Closing an energy window from both sides: 10 electrons in 8 orbitals of FeN⁻ at 1.39 Å

FeN⁻, with its nuclei 1.39 Å apart along z. We keep 10 electrons in 8 atom-centred combinations of ROHF/def2-TZVP orbitals of the triplet, and freeze the other 24. They are 1 = s(N), 2 = sd(Fe→N), 3 = sp(N→Fe), 4 = dxz(Fe), 5 = px(N), 6 = dyz(Fe), 7 = py(N), 8 = dxy(Fe).

H = Σ h_pq E_pq + ½ Σ (pq|rs)(E_pq E_rs − δ_qr E_ps), where E_pq = a_p†a_q + b_p†b_q, and a and b annihilate up and down electrons. Our bounds are for this finite model, defined by these rounded integrals, with h_pq = h_qp, (pq|rs) = (qp|rs) = (rs|pq) and all others zero. Repulsion integrals under 4 were replaced by their mean field. All energies are in millihartree.
h11 = −4699, h22 = −4481, h33 = −5082, h44 = −4879, h55 = −4352, h66 = −4822, h77 = −4571, h88 = −4707, h12 = −353, h13 = −506, h23 = −414, h45 = −200, h67 = −27
(11|11) = 656, (11|22) = 304, (11|33) = 630, (11|44) = 321, (11|55) = 575, (11|66) = 328, (11|77) = 619, (11|88) = 309, (22|22) = 689, (22|33) = 417, (22|44) = 745, (22|55) = 330, (22|66) = 723, (22|77) = 338, (22|88) = 711, (33|33) = 818, (33|44) = 443, (33|55) = 610, (33|66) = 448, (33|77) = 660, (33|88) = 414, (44|44) = 914, (44|55) = 359, (44|66) = 820, (44|77) = 360, (44|88) = 846, (55|55) = 585, (55|66) = 358, (55|77) = 566, (55|88) = 344, (66|66) = 865, (66|77) = 374, (66|88) = 823, (77|77) = 675, (77|88) = 350, (88|88) = 921
(12|12) = 13, (13|13) = 92, (15|15) = 104, (17|17) = 115, (23|23) = 16, (24|24) = 24, (25|25) = 4, (26|26) = 25, (27|27) = 4, (28|28) = 26, (34|34) = 8, (35|35) = 44, (36|36) = 8, (37|37) = 51, (45|45) = 9, (46|46) = 34, (48|48) = 35, (57|57) = 30, (67|67) = 9, (68|68) = 34
(11|12) = 61, (11|13) = −36, (11|23) = 12, (11|45) = 26, (11|67) = −8, (22|12) = −24, (22|13) = 65, (22|45) = −21, (22|67) = −29, (33|12) = 58, (33|13) = 74, (33|23) = 50, (33|45) = 36, (44|12) = −25, (44|13) = 72, (44|45) = −30, (44|67) = −35, (55|12) = 49, (55|13) = 29, (55|23) = 25, (55|45) = 30, (66|12) = −21, (66|13) = 72, (66|45) = −23, (66|67) = −35, (77|12) = 55, (77|13) = 33, (77|23) = 27, (77|45) = 29, (88|12) = −26, (88|13) = 65, (88|23) = −5, (88|45) = −28, (88|67) = −35
(12|13) = −7, (12|23) = 6, (12|45) = 8, (12|67) = 4, (13|23) = 24, (13|45) = 8, (13|67) = 8, (14|15) = 7, (14|35) = 6, (15|24) = 5, (15|25) = 15, (15|34) = 12, (15|35) = 30, (15|68) = 5, (15|78) = 5, (16|37) = 5, (17|26) = 6, (17|27) = 17, (17|36) = 12, (17|37) = 35, (17|48) = 4, (17|58) = 6, (23|45) = 8, (23|67) = 7, (24|35) = 6, (24|68) = 11, (25|35) = 7, (26|37) = 8, (26|48) = 12, (27|36) = 4, (27|37) = 8, (28|46) = −12, (34|35) = 11, (35|68) = 6, (36|37) = 9, (37|48) = 5, (37|58) = 4, (45|67) = 5

We want a narrow window on the energy E of the lowest triplet. Is the lower bound or the trial state more at fault? The variational 2-RDM (two-electron reduced density matrix) lower bound, or bootstrap, is a semidefinite program. Its unknowns are the one- and two-body moments (expectation values), and it minimizes ⟨H⟩ under conditions that the true state meets. The moments that it finds, the minimizer, need not be those of any state. They can be taken real, and averaged over spin rotations and the changes of orbitals' signs that leave H unchanged. For an open shell, averaging over rotations makes the program smaller but the bound weaker. We start with the sum rules ⟨N⟩ = 10, ⟨E_pq N⟩ = 10⟨E_pq⟩ and ⟨S²⟩ = 2, and with ⟨O†O⟩ ≥ 0 for every O that removes two electrons (the P condition), adds two (Q) or moves one (G). At each step we try further conditions, going on to larger ones, up to a limit, if none gains much. We shortlist them by their results, and from that list keep the cheapest that gains at least nine tenths as much as the best. We then try some larger trial states, and take the smallest that would gain more than that condition did. As if full CI were out of reach, we allow at most 1285 coefficients.

For orbital 1, say, α1 = a1†a1, β1 = b1†b1, α1′ = 1 − α1, n1 = E11, m1 = 2 − n1, q1 = n1 − 1, S1 is its spin, and z1 and s1 project on zero and single occupation. A configuration lists the number of electrons in each orbital. The upper bound comes from a cheap configuration-interaction (CI) trial state, here CI with a fixed number of electrons in each group of orbitals (2 in {1}, 2 in {2,3}, 3 in {4,5}, 2 in {6,7}, 1 in {8}), at −25845.240. Its main configurations, with their weights rounded down, are 21112111 33.0%, 22012111 12.8%, 21121111 7.6%, 22012021 7.1%, 20212111 6.7%, 21112021 6.6%. We pair the orbitals whose charges are most anticorrelated in the minimizer, and later add configurations in order of their gains in perturbation theory. Numbers are computed in floating point unless they are called proved. Proved bounds are rounded outwards. Unproved energies and gains can be off by 1 in their last digit, as we round them so that they add up. Working uses the printed numbers, an expectation value given without working uses the unrounded moments, and a 0 may be a small number rounded.

Step 1. P, Q and G give −25888.058, which leaves a gap of 42.818. We show a few of the moments, rounded, in units of 10⁻⁴. We mostly pick ones that differ a lot from the trial state's, or that a test below depends on.
moment | meaning | trial state | minimizer
q4 | excess electrons in dxz(Fe) | 2473 | 2226
q6 | excess electrons in dyz(Fe) | −1515 | −903
q7 | excess electrons in py(N) | 1515 | 1973
q4m5 | excess electrons in dxz(Fe) times holes in px(N) | 2473 | 2735
S4·S5 | spin correlation of dxz(Fe) and px(N) | 0 | −478
S7·S8 | spin correlation of py(N) and dxy(Fe) | −937 | −1774
E21 | an electron from s(N) to sd(Fe→N) | 0 | 537
Against the trial state, the minimizer changes the terms of H that move no electrons by −19.59. Among the others, it saves most on moving an electron from s(N) to sd(Fe→N) (−31.96), then an electron from px(N) to dxz(Fe) (−15.68).

Erdahl's T1 condition is ⟨O†O + OO†⟩ ≥ 0 for any sum O of products of three annihilators. The three-body terms cancel. T2 is like T1, but for products of a creator followed by two annihilators. The negative eigenvalues of the whole T1 matrix, over spin orbitals, add up to −6210 in those units, with most weight on products of the orbitals 238 (6%), 678 (6%), 445 (5%) and 467 (5%). Those of T2 add up to −23440, led by 7†67 (2%), 8†23 (2%), 8†67 (2%) and 6†68 (2%).

To find the numbered tests, we scan thousands of simple inequalities at the minimizer, and pick a few that it breaks, favouring short ones with a large estimated gain.

(1) X = m5 − q4, or 3 less the electrons in dxz(Fe) and px(N), takes integer values, so X² ≥ X.
⟨X⟩ = ⟨m5 − q4⟩ = 3372 − 2226 = 1146
⟨X²⟩ = ⟨1 + m5 − s4 + 2 z5 − 2 q4m5⟩ = 10000 + 3372 − 7452 + 2(40) − 2(2735) = 530
⟨½X(X − 1)⟩ = ½(530) − ½(1146) = −308, which is impossible. The trial state gives 0.

(2) An odd number of electrons in sd(Fe→N), sp(N→Fe), dyz(Fe) and py(N) leaves a net spin. With Y = q2 + q3 + q6 + q7 − 1 and T = S2 + S3 + S6 + S7, Y + 2Tz is odd, so its square is at least 1, and averaging over rotations gives 3Y² + 4T² ≥ 3.
⟨Y²⟩ = ⟨5 − 2 q2 − 2 q3 − 2 q6 − 2 q7 − s2 − s3 − s6 − s7 + 2 q2q3 + 2 q2q6 + 2 q2q7 + 2 q3q6 + 2 q3q7 + 2 q6q7⟩ = 50000 − 2(922) − 2(−693) − 2(−903) − 2(1973) − 6111 − 6095 − 6879 − 6487 + 2(−3768) + 2(−986) + 2(1090) + 2(969) + 2(−987) + 2(−3109) = 8248
⟨T²⟩ = ⟨¾ s2 + ¾ s3 + ¾ s6 + ¾ s7 + 2 S2·S3 + 2 S2·S6 + 2 S2·S7 + 2 S3·S6 + 2 S3·S7 + 2 S6·S7⟩ = ¾(6111) + ¾(6095) + ¾(6879) + ¾(6487) + 2(−4502) + 2(311) + 2(−436) + 2(−416) + 2(327) + 2(−4365) = 1017
⟨3Y² + 4T² − 3⟩ = 3(8248) + 4(1017) − 30000 = −1188, which is impossible. The trial state gives 1923. Mixing in 1188/3111 ≈ 38% of the trial state would repair it, so alone it can close at most that much of the gap.

T2′ extends T2 by letting each of its two squares add its own single annihilators, on any of the same orbitals, to O. Braces limit O to some orbitals. Three sets in braces give the orbitals for each of O's three factors. We can ask that a few orbitals have a positive reduced density matrix, with only the electron numbers and spins that the other orbitals can complete. Its higher moments are new unknowns, shared with any other condition on those orbitals.
A condition's cost is its number of Lagrange multipliers: one for an equation or inequality, and r(r + 1)/2 for each spin block with r rows, which makes 6304 for P, Q and G. Its least eigenvalue is that of its matrix at the current minimizer, in the moments' units, with a row for each distinct product of operators. Its gain is the rise in the bound when we add it and solve again. A density matrix has a row for each allowed state. Higher moments are chosen to make the least eigenvalue as large as possible, even where kept conditions share them.
To search for good orbitals for a type of condition, we estimate the gains of many choices, solve with up to three of the most promising, and list the best. Other candidates may just take the orbitals of a numbered test. In all we solve with 9 conditions, and list 6.
condition | cost | least eigenvalue | gain
(1) alone | 1 | – | 0.843
(2) alone | 1 | – | 0.255
density matrix of {4,5} | 15 | −51 | 0.843
density matrix of {6,7,8} | 104 | −15 | 3.696
T1 on {4,6,7,8} | 220 | −196 | 1.493
T2′ on {4,8}†{3,7}{2,6,7} | 650 | −160 | 1.328
We keep the density matrix of {6,7,8}, and the gap falls to 39.122.

We can also lower the upper bound. The trial state has 50 coefficients, one for each spin-adapted configuration, and we try some with more.
trial state | coefficients | fall in energy
the same CI with 12112111, 12121111 and 12112021 added | 71 | 5.356
the same CI with 12112111, 12121111, 12112021, 12112201, 11212021, 02212111, 11221111 and 11212111 added | 98 | 11.575
CISD (up to two electrons moved from 21112111) | 882 | −19.888
multireference CISD (up to two electrons moved from 21112111 or 22012111) | 936 | −3.344
We move to the same CI with 12112111, 12121111 and 12112021 added, at −25850.596, and the gap falls to 33.766.

Step 2.
moment | meaning | trial state | minimizer
q4m5 | excess electrons in dxz(Fe) times holes in px(N) | 2510 | 2633
S4·S5 | spin correlation of dxz(Fe) and px(N) | 0 | −424
S4·S8 | spin correlation of dxz(Fe) and dxy(Fe) | 1870 | 1899
S5·S8 | spin correlation of px(N) and dxy(Fe) | 619 | 238
E21 | an electron from s(N) to sd(Fe→N) | 258 | 521

The negative eigenvalues of T1 add up to −5151, led by 238 (6%), 467 (6%), 567 (4%) and 447 (4%). Those of T2 add up to −22393, led by 8†23 (2%), 2†28 (2%), 4†23 (1%) and 5†23 (1%).

(3) The spin of dxy(Fe) can couple to dxz(Fe) only while that holds one electron, and S4·S8 is −¾ in a singlet and ¼ in a triplet. So S4·S8 ≤ ¼ s4.
⟨¼ s4 − S4·S8⟩ = ¼(7462) − 1899 = −33.5, which is impossible. The trial state gives 2.

(4) X = m5 − q4 − q8, or 4 less the electrons in dxz(Fe), px(N) and dxy(Fe), takes integer values, so X² ≥ X.
⟨X⟩ = ⟨m5 − q4 − q8⟩ = 3224 − 2303 − 15 = 906
⟨X²⟩ = ⟨2 + m5 − s4 + 2 z5 − s8 − 2 q4m5 + 2 q4q8 − 2 m5q8⟩ = 20000 + 3224 − 7462 + 2(55) − 9982 − 2(2633) + 2(−12) − 2(18) = 564
⟨½X(X − 1)⟩ = ½(564) − ½(906) = −171, which is impossible. The trial state gives 0.

Doublet or quartet limits O to that spin.
We solve with 16 conditions, and list 9. From a long list like this one we also drop some at random, but never the best of all.
condition | cost | least eigenvalue | gain
(4) alone | 1 | – | 0.193
density matrix of {4,8} | 15 | −17 | 0.068
density matrix of {4,5,8} | 104 | −6.4 | 0.393
T1 on {4,6,7,8} | 220 | −25 | 0.113
doublet T1 on {4,5}{4,5,7}{4,6,8} | 231 | −207 | 1.513
T2′ on {8}†{4,5}{5,6,7} | 246 | −127 | 0.493
T1 on {4,5,6,7,8} | 875 | −218 | 2.421
T2′ on {6,7,8}†{4,5}{4,5,6,7,8} | 1942 | −200 | 1.079
T1 on {4,5,8}{2,4,5,8}{2,3,5,6,7} | 2269 | −240 | 2.770
The last addition has cut the gain of T1 on {4,6,7,8} from 1.493 to 0.113. We keep T1 on {4,5,8}{2,4,5,8}{2,3,5,6,7}, and the gap falls to 30.996.

trial state | coefficients | fall in energy
the same CI with 12112201, 11212021 and 11221111 added | 86 | 4.557
CI with at most two singly occupied orbitals | 420 | −422.494
multireference CISD (up to two electrons moved from 21112111, 22012111 or 21121111) | 1128 | 10.361
CI with at most four singly occupied orbitals | 1260 | −127.009
We move to the same CI with 12112201, 11212021 and 11221111 added, at −25855.153, and the gap falls to 26.439.

Step 3.
moment | meaning | trial state | minimizer
q4q8 | excess electrons in dxz(Fe) times excess electrons in dxy(Fe) | 0 | −88
S2·S8 | spin correlation of sd(Fe→N) and dxy(Fe) | 358 | 643
S4·S5 | spin correlation of dxz(Fe) and px(N) | 0 | −261
E21 | an electron from s(N) to sd(Fe→N) | 392 | 538
E42E86 | electrons from sd(Fe→N) to dxz(Fe) and from dyz(Fe) to dxy(Fe) | 0 | −832
Against the trial state, the minimizer changes the terms of H that move no electrons by −12.00. Among the others, it saves most on moving an electron from s(N) to sd(Fe→N) (−9.01), then an electron from px(N) to dxz(Fe) (−8.26), then a pair from s(N) to sp(N→Fe) (−3.97).

The negative eigenvalues of T1 add up to −3313, led by 488 (7%), 237 (6%), 236 (4%) and 346 (4%). Those of T2 add up to −16264, led by 8†23 (2%), 8†36 (2%), 4†67 (2%) and 8†67 (2%).

(5) This tests the amplitude for moving two electrons from sd(Fe→N) and dyz(Fe) to dxz(Fe) and dxy(Fe) with the T1 operators u = a4a8b8, v = a2a6b8 and w = a2b6a8, writing (u,v) for ⟨u†v + vu†⟩.
(u,u) = ⟨α4α8β8 + α4′α8′β8′⟩ = ⟨½ − ½ s8 + ½ q4q8⟩ = 5000 − ½(9947) + ½(−88) = −17.5, which is already impossible
(v,v) = ⟨α2α6β8 + α2′α6′β8′⟩ = ⟨¼ + ¼ q2q6 + ¼ q2q8 + ¼ q6q8 + ⅓ S2·S6 − ⅓ S2·S8 − ⅓ S6·S8⟩ = 2500 + ¼(−1052) + ¼(48) + ¼(4) + ⅓(330) − ⅓(643) − ⅓(935) = 1834
(w,w) = ⟨α2β6α8 + α2′β6′α8′⟩ = ⟨¼ + ¼ q2q6 + ¼ q2q8 + ¼ q6q8 − ⅓ S2·S6 + ⅓ S2·S8 − ⅓ S6·S8⟩ = 2500 + ¼(−1052) + ¼(48) + ¼(4) − ⅓(330) + ⅓(643) − ⅓(935) ≈ 2043
(u,v) = ⟨a4†a8†a6a2⟩ = ⟨⅙ E42E86 − ⅙ E82E46⟩ = ⅙(−832) − ⅙(625) ≈ −243
(u,w) = ⟨−a4†b8†b6a2⟩ = ⟨−⅓ E42E86 − ⅙ E82E46⟩ = −⅓(−832) − ⅙(625) ≈ 173
(v,w) = ⟨−a6†b8†b6a8⟩ = ⟨⅔ S6·S8⟩ = ⅔(935) ≈ 623
For O = 8u + v − w, (O,O) = 64(−17.5) + 1834 + 2043 + 16(−243) − 16(173) − 2(623) = −5145, which is impossible. The trial state gives 2880.

(6) An odd number of electrons in dxz(Fe) and px(N) leaves a net spin. With Y = q4 − m5 + 2 q8 and T = S4 + S5, Y + 2Tz is odd, so 3Y² + 4T² ≥ 3.
⟨Y²⟩ = ⟨5 + m5 − s4 + 2 z5 − 4 s8 − 2 q4m5 + 4 q4q8 − 4 m5q8⟩ = 50000 + 2985 − 7252 + 2(39) − 4(9947) − 2(2621) + 4(−88) − 4(46) = 245
⟨T²⟩ = ⟨¾ s4 + ¾ s5 + 2 S4·S5⟩ = ¾(7252) + ¾(2906) + 2(−261) = 7096.5
⟨3Y² + 4T² − 3⟩ = 3(245) + 4(7096.5) − 30000 = −879, which is impossible. The trial state gives 0.

We solve with 19 conditions, and list 9.
condition | cost | least eigenvalue | gain
(6) alone | 1 | – | 0.133
(5) with any coefficients | 6 | −81 | 0.434
(6) for every choice of orbitals | 168 | – | 0.133
T1 on {4,5,6,7,8} | 875 | −98 | 0.624
T1 on {2,4,5,6,8} | 875 | −125 | 0.850
density matrix of {4,5,6,7} | 879 | −4.8 | 1.814
T2 on {2,3,4,8}†{2,3,6,7,8}{2,3,6,7,8} | 5870 | −138 | 1.396
T1 on {1,2,3,4,5,6,8} | 6958 | −155 | 2.332
T2′ on {2,3,4,5,8}†{3,7,8}{2,6,7,8} | 7590 | −200 | 1.795
We keep T1 on {1,2,3,4,5,6,8}, and the gap falls to 24.107.

trial state | coefficients | fall in energy
the same CI with 02212111, 11212201 and 02212021 added | 93 | 2.655
the same CI with 02212111, 11212201, 02212021, 12121021, 12121201, 11221201, 01112221 and 11212111 added | 114 | 5.099
multireference CISD (up to two electrons moved from 21112111, 22012111 or 21121111) | 1128 | 5.804
We move to the same CI with 02212111, 11212201 and 02212021 added, at −25857.808, and the gap falls to 21.452.

Step 4.
moment | meaning | trial state | minimizer
q3q8 | excess electrons in sp(N→Fe) times excess electrons in dxy(Fe) | 0 | 94
S4·S5 | spin correlation of dxz(Fe) and px(N) | 0 | −229
S5·S7 | spin correlation of px(N) and py(N) | −42 | 100
E45 | an electron from px(N) to dxz(Fe) | 4004 | 4282
E83E47 | electrons from sp(N→Fe) to dxy(Fe) and from py(N) to dxz(Fe) | 0 | 816

The negative eigenvalues of T1 add up to −1621, led by 467 (13%), 346 (9%), 237 (6%) and 567 (6%). Those of T2 add up to −11877, led by 4†67 (2%), 8†23 (2%), 6†27 (2%) and 7†36 (2%).

(7) This tests the amplitude for moving two electrons from sp(N→Fe) and py(N) to dxz(Fe) and dxy(Fe) with the T2 operators u = E38a8, v = E47a8 and w = E74a8.
(u,u) = ⟨½ − ½ s8 − ½ q3q8⟩ = 5000 − ½(9888) − ½(94) = 9
(v,v) = ⟨½ − ½ q4q7 − ½ q4q8 + ½ q7q8 − 2 S4·S7⟩ = 5000 − ½(1009) − ½(−23) + ½(42) − 2(−658) = 5844
(w,w) = ⟨½ − ½ q4q7 + ½ q4q8 − ½ q7q8 − 2 S4·S7⟩ = 5000 − ½(1009) + ½(−23) − ½(42) − 2(−658) = 5779
(u,v) = ⟨½ E83E47⟩ = ½(816) = 408
(u,w) = ⟨½ E83E74⟩ = ½(−472) = −236
(v,w) = ⟨E74²⟩ = −79
For O = 19u − v + w, (O,O) = 361(9) + 5844 + 5779 − 38(408) + 38(−236) − 2(−79) = −9442, which is impossible. The trial state gives 11808.

Three-positivity is ⟨O†O⟩ ≥ 0 for every O with terms of degree one and three, with the three-body moments as new unknowns.
We solve with 9 conditions, and list 5.
condition | cost | least eigenvalue | gain
T2′ on {6,7}†{4,5}{6,7} | 336 | −194 | 0.510
density matrix of {4,5,6,7} | 879 | −5.5 | 2.098
density matrix of {3,4,7,8} | 879 | −1.1 | 0.189
T1 on {2,3,4,5,6,7} | 2695 | −155 | 1.092
three-positivity on {4,5,6,7} | 5732 | −123 | 1.612
We keep the density matrix of {4,5,6,7}, and the gap falls to 19.354.

trial state | coefficients | fall in energy
the same CI with 11221201, 12121021 and 12121201 added | 102 | 1.736
the same CI with 11221201, 12121021, 12121201, 11212111, 01112221, 02221021, 00212221 and 22212001 added | 117 | 3.196
multireference CISD (up to two electrons moved from 21112111, 22012111 or 21121111) | 1128 | 3.149
We move to the same CI with 11221201, 12121021, 12121201, 11212111, 01112221, 02221021, 00212221 and 22212001 added, at −25861.004, and the gap falls to 16.158.

Step 5.
moment | meaning | trial state | minimizer
s8 | dxy(Fe) singly occupied | 10000 | 9865
S2·S8 | spin correlation of sd(Fe→N) and dxy(Fe) | 375 | 448
S4·S5 | spin correlation of dxz(Fe) and px(N) | 0 | −150
E45 | an electron from px(N) to dxz(Fe) | 4025 | 4210
E83E47 | electrons from sp(N→Fe) to dxy(Fe) and from py(N) to dxz(Fe) | 0 | 837
Against the trial state, the minimizer changes the terms of H that move no electrons by −12.49. Among the others, it saves most on moving an electron from px(N) to dxz(Fe) (−5.36), then an electron from s(N) to sp(N→Fe) (−3.18), then two electrons from sd(Fe→N) and dyz(Fe) to dxz(Fe) and dxy(Fe) (−2.36).

The negative eigenvalues of T1 add up to −1707, led by 237 (6%), 366 (6%), 678 (5%) and 234 (5%). Those of T2 add up to −11111, led by 8†23 (3%), 8†36 (2%), 6†27 (2%) and 7†36 (2%).

(8) This tests the amplitude for moving two electrons from sp(N→Fe) and py(N) to dxz(Fe) and dxy(Fe) with the T2 operators u = E82a3, v = E83a2 and w = E74a2.
(u,u) = ⟨½ + ½ q2q3 − ½ q2q8 − ½ q3q8 − 2 S2·S8⟩ = 2135
(v,v) = ⟨½ + ½ q2q3 − ½ q2q8 − ½ q3q8 − 2 S3·S8⟩ = 3891
(w,w) = ⟨½ + ½ q2q4 − ½ q2q7 − ½ q4q7 − 2 S4·S7⟩ = 5239
(u,v) = ⟨−¼ − ¼ q2q3 + ¼ q2q8 + ¼ q3q8 − S2·S3 + S2·S8 + S3·S8⟩ = 2893
(u,w) = ⟨−½ E83E47⟩ = −419
(v,w) = ⟨E83E47⟩ = 837
For O = 5u − 4v + w, (O,O) = 25(2135) + 16(3891) + 5239 − 40(2893) + 10(−419) − 8(837) = −5736, which is impossible. The trial state gives 10189.

We solve with 10 conditions, and list 6.
condition | cost | least eigenvalue | gain
T2 on {7,8}†{2}{3,4} | 46 | −49 | 0.093
density matrix of {1,2,3,7} | 879 | −0.94 | 0.820
three-positivity on {1,2,3} | 1094 | −6.5 | 0.210
doublet T1 on {2,3,7}{1,2,4,6,7,8}{1,2,4,6,7,8} | 3741 | −81 | 1.135
three-positivity on {4,5,6,7} | 5732 | 0.53 | 0.000
T1 on {1,2,3,4,6,7,8} | 6958 | −96 | 1.500
We keep T1 on {1,2,3,4,6,7,8}, and the gap falls to 14.658.

trial state | coefficients | fall in energy
the same CI with 22210111, 02012221 and 22201111 added | 124 | 0.261
the same CI with 22210111, 02012221, 22201111, 21101221, 22221001, 22210021, 20012221 and 11221021 added | 133 | 0.661
The condition gained more, so the trial state stays.

Step 6.
moment | meaning | trial state | minimizer
s8 | dxy(Fe) singly occupied | 10000 | 9888
S4·S5 | spin correlation of dxz(Fe) and px(N) | 0 | −109
E45 | an electron from px(N) to dxz(Fe) | 4025 | 4168
E32q8 | an electron from sd(Fe→N) to sp(N→Fe), times excess electrons in dxy(Fe) | 0 | −82
E82E46 | electrons from sd(Fe→N) to dxy(Fe) and from dyz(Fe) to dxz(Fe) | 0 | 535

The negative eigenvalues of T1 add up to −333, led by 678 (7%), 238 (5%), 368 (4%) and 467 (4%). Those of T2 add up to −4938, led by 8†23 (3%), 3†88 (2%), 8†67 (1%) and 2†28 (1%).

(9) This tests the amplitude for moving an electron from sd(Fe→N) to sp(N→Fe) with the T2 operators u = E38a8, v = E28a8 and w = E46a8.
(u,u) = ⟨½ − ½ s8 − ½ q3q8⟩ = 5000 − ½(9888) − ½(76) = 18
(v,v) = ⟨½ − ½ s8 − ½ q2q8⟩ = 5000 − ½(9888) − ½(11) = 50.5
(w,w) = ⟨½ − ½ q4q6 − ½ q4q8 + ½ q6q8 − 2 S4·S6⟩ = 5000 − ½(−1006) − ½(−33) + ½(−75) − 2(613) = 4256
(u,v) = ⟨−½ E32q8⟩ = −½(−82) = 41
(u,w) = ⟨½ E83E46⟩ = ½(−237) = −118.5
(v,w) = ⟨½ E82E46⟩ = ½(535) = 267.5
For O = 11u − 9v + w, (O,O) = 121(18) + 81(50.5) + 4256 − 198(41) + 22(−118.5) − 18(267.5) = −5015.5, which is impossible. The trial state gives 4267.

We solve with 12 conditions, and list 9.
condition | cost | least eigenvalue | gain
(9) with any coefficients | 6 | −25 | 0.023
T2 on {2,3,4}†{8}{6,8} | 51 | −26 | 0.024
three-positivity on {1,2,3} | 1094 | −5.2 | 0.193
density matrices of {1,2,3,6} and {1,2,3,7} | 1758 | −0.31 | 0.862
doublet T1 on {2,3,7}{1,2,4,6,7,8}{1,2,4,6,7,8} | 3741 | 0.85 | 0.000
doublet T1 | 14196 | −30 | 0.679
all of T1 | 15792 | −30 | 0.679
quartet T2 | 25200 | −26 | 0.831
T2 on {1,2,3,4,5,6,7,8}†{1,2,3,8}{1,2,3,6,7} | 37204 | −46 | 1.310
We keep T2 on {1,2,3,4,5,6,7,8}†{1,2,3,8}{1,2,3,6,7}, and the gap falls to 13.348.

trial state | coefficients | fall in energy
the same CI with 22210111, 02012221 and 22201111 added | 124 | 0.261
the same CI with 22210111, 02012221, 22201111, 21101221, 22221001, 22210021, 20012221 and 11221021 added | 133 | 0.661
The condition gained more, so the trial state stays.

We stop here, at our limit of six steps.

These six additions cost 54372. Leaving out each addition in turn would lose 0.000, 0.064, 0.508, 1.867, 0.632 and 1.310. So the density matrix of {6,7,8} could now be dropped. For comparison, with the last trial state, P, Q and G would leave 15.542 with all of T1 at a cost of 15792, or 4.858 with all of T2′ at a cost of 164856.

For the member of the multiplet with Sz = S, which S₊ annihilates, instead of the average over rotations, P, Q and G alone would cost 18200 and leave an energy gap of 11.801.

For the conditions that we kept, the Lagrange multipliers write H as a constant plus terms with nonnegative expectation values (a sum-of-squares certificate, too long to print). Rounding them and the trial state, checking in exact arithmetic and rounding the result outwards proves −25874.352 ≤ E ≤ −25861.003.
Evaluating the certificate in the trial state shows where the remaining gap is, rounded so as to add up: 2.658 in Q, 4.817 in G, 0.299 in T1 on {4,5,8}{2,4,5,8}{2,3,5,6,7}, 0.945 in T1 on {1,2,3,4,5,6,8}, 1.143 in the density matrix of {4,5,6,7}, 1.057 in T1 on {1,2,3,4,6,7,8} and 2.429 in T2 on {1,2,3,4,5,6,7,8}†{1,2,3,8}{1,2,3,6,7}. The other conditions have under 0.001 each. Full CI, which is affordable here, gives −25862.749, so 1.745 of the gap is the trial state's own error.